A particle in a polyomino of 13 squares with three partitions

· A · · · ·
B C D E F G
H I J K L M

A to M are unit squares. Walls of zero thickness stand between C and I, between E and F and between F and G. Bound the lowest eigenvalue λ of the continuum −∇² in the lettered region, with ψ = 0 on its walls. Is the five-point finite-difference eigenvalue a bound here?

Bounds are rounded outwards (lower ones down, upper ones up). Gaps and percentages come from the printed bounds.

Enlarging the region lowers λ, so the enclosing 6×3 box gives λ ≥ π²(1/36 + 1/9) ≥ 1.370. Rounding it into a disc of the same area 13 also lowers it (Faber–Krahn), so λ ≥ 2.4048²π/13 ≥ 1.397. Along a wall-to-wall chord of length ℓ, the kinetic energy is at least π²/ℓ² per unit probability. Summed over the axis-parallel chords through a point, 1/ℓ² is 1/36 + 1/4 = 5/18 in H, J, K, L and M; 1/16 + 1/4 = 5/16 in B, C, D and E; 1/36 + 1 = 37/36 in I; 1/4 + 1 = 5/4 in A, F and G. So λ ≥ 5π²/18 ≥ 2.741.

The inscribed 2×2 rectangle DEJK gives λ ≤ π²/2 ≤ 4.935. A better trial state mixes the normalized ground states of three rectangles, each extended by zero: u₁ on DEJK (2×2, level 4.935), u₂ on HIJKLM (6×1, level 10.15) and u₃ on BCDE (4×1, level 10.49). Where they overlap, (∫uᵢuⱼ, ∫∇uᵢ·∇uⱼ) is (0.429, 1.18) for u₁u₂; (0.360, 1.12) for u₁u₃. These are rounded to the safe side, and ψ = 10u₁ + 2u₂ + u₃ has ∫ψ² ≥ 129.36 and ∫|∇ψ|² ≤ 614.19, so λ ≤ 4.748.

Hersch's method gives each shared edge its own number p, and adds p∫ψ² over that edge to the energy on one side and −p∫ψ² on the other, which changes nothing in total. Each square then separates into intervals with these Robin coefficients at their ends (∞ at walls), and λ is at least the lowest square's level. The table gives each interval's two coefficients and its ground state, with rounded constants and coordinates measured within the square, and adds up the exact levels, each rounded down.

square | x ends: ground state | y ends: ground state | level ≥
A | (∞, ∞): sin(πx) | (−2.5, ∞): sinh(2.46(1−y)) | 9.86 − 6.08 = 3.78
B | (∞, −1): x | (0.8, ∞): sin(1.96(1−y)) | 3.83
C | (1, −1.3): cosh(1.33x + 0.98) | (∞, 2.5): sin(2.38y) | −1.76 + 5.66 = 3.90
D | (1.3, 0.1): cos(1.01x − 0.91) | (0.2, ∞): sin(1.69(1−y)) | 1.01 + 2.85 = 3.86
E | (−0.1, ∞): sin(1.50(1−x)) | (−0.4, ∞): sin(1.26(1−y)) | 2.26 + 1.59 = 3.85
F | (∞, ∞): sin(πx) | (−2.5, ∞): sinh(2.46(1−y)) | 9.86 − 6.08 = 3.78
G | (∞, ∞): sin(πx) | (−2.5, ∞): sinh(2.46(1−y)) | 9.86 − 6.08 = 3.78
H | (∞, 0.4): sin(1.79x) | (∞, −0.8): sin(0.759y) | 3.20 + 0.57 = 3.77
I | (−0.4, −2.4): cosh(2.45x − 0.16) | (∞, ∞): sin(πy) | −6.01 + 9.86 = 3.85
J | (2.4, 0.3): sin(1.30x + 0.50) | (∞, −0.2): sin(1.43y) | 1.69 + 2.05 = 3.74
K | (−0.3, 1.4): sin(0.702(1−x) + 0.46) | (∞, 0.4): sin(1.79y) | 0.49 + 3.20 = 3.69
L | (−1.4, 1.5): sinh(1.39(1−x) + 1.7) | (∞, 2.5): sin(2.38y) | −1.95 + 5.66 = 3.71
M | (−1.5, ∞): sinh(1.29(1−x)) | (∞, 2.5): sin(2.38y) | −1.66 + 5.66 = 4.00

Hence λ ≥ 3.69, set by K. Subdividing tightens this. Each row below uses the optimal p on its grid for the lower bound, and Rayleigh–Ritz with piecewise biquadratic functions for the upper one. Graded parts grow as 1:3:5:… from both ends.

parts per side | numbers p | functions | lower | upper | gap/upper | time
1 | 14 | 28 | 3.80 | 4.37 | 13% | 7 ms
2 equal | 80 | 160 | 3.93 | 4.27 | 8.0% | 20 ms
4 equal | 368 | 736 | 4.04 | 4.23 | 4.5% | 40 ms
8 equal | 1568 | 3136 | 4.115 | 4.210 | 2.3% | 0.1 s
8 graded | 1568 | 3136 | 4.156 | 4.196 | 0.95% | 0.1 s
16 graded | 6464 | 12928 | 4.179 | 4.192 | 0.31% | 0.7 s

The certificate's 3.69 closes 65% of the gap between the chords' 2.741 and the upper bound 4.192.

On a box, the five-point Laplacian always underestimates λ. On this region it gives, in floating point:

spacing | inner points | eigenvalue | verdict
1/2 | 28 | 4.346 | too high
1/3 | 81 | 4.356 | too high
1/4 | 160 | 4.336 | too high
1/6 | 396 | 4.302 | too high
1/8 | 736 | 4.279 | too high
1/12 | 1728 | 4.252 | too high
1/16 | 3136 | 4.238 | too high
1/24 | 7200 | 4.223 | too high

So it is not a lower bound here.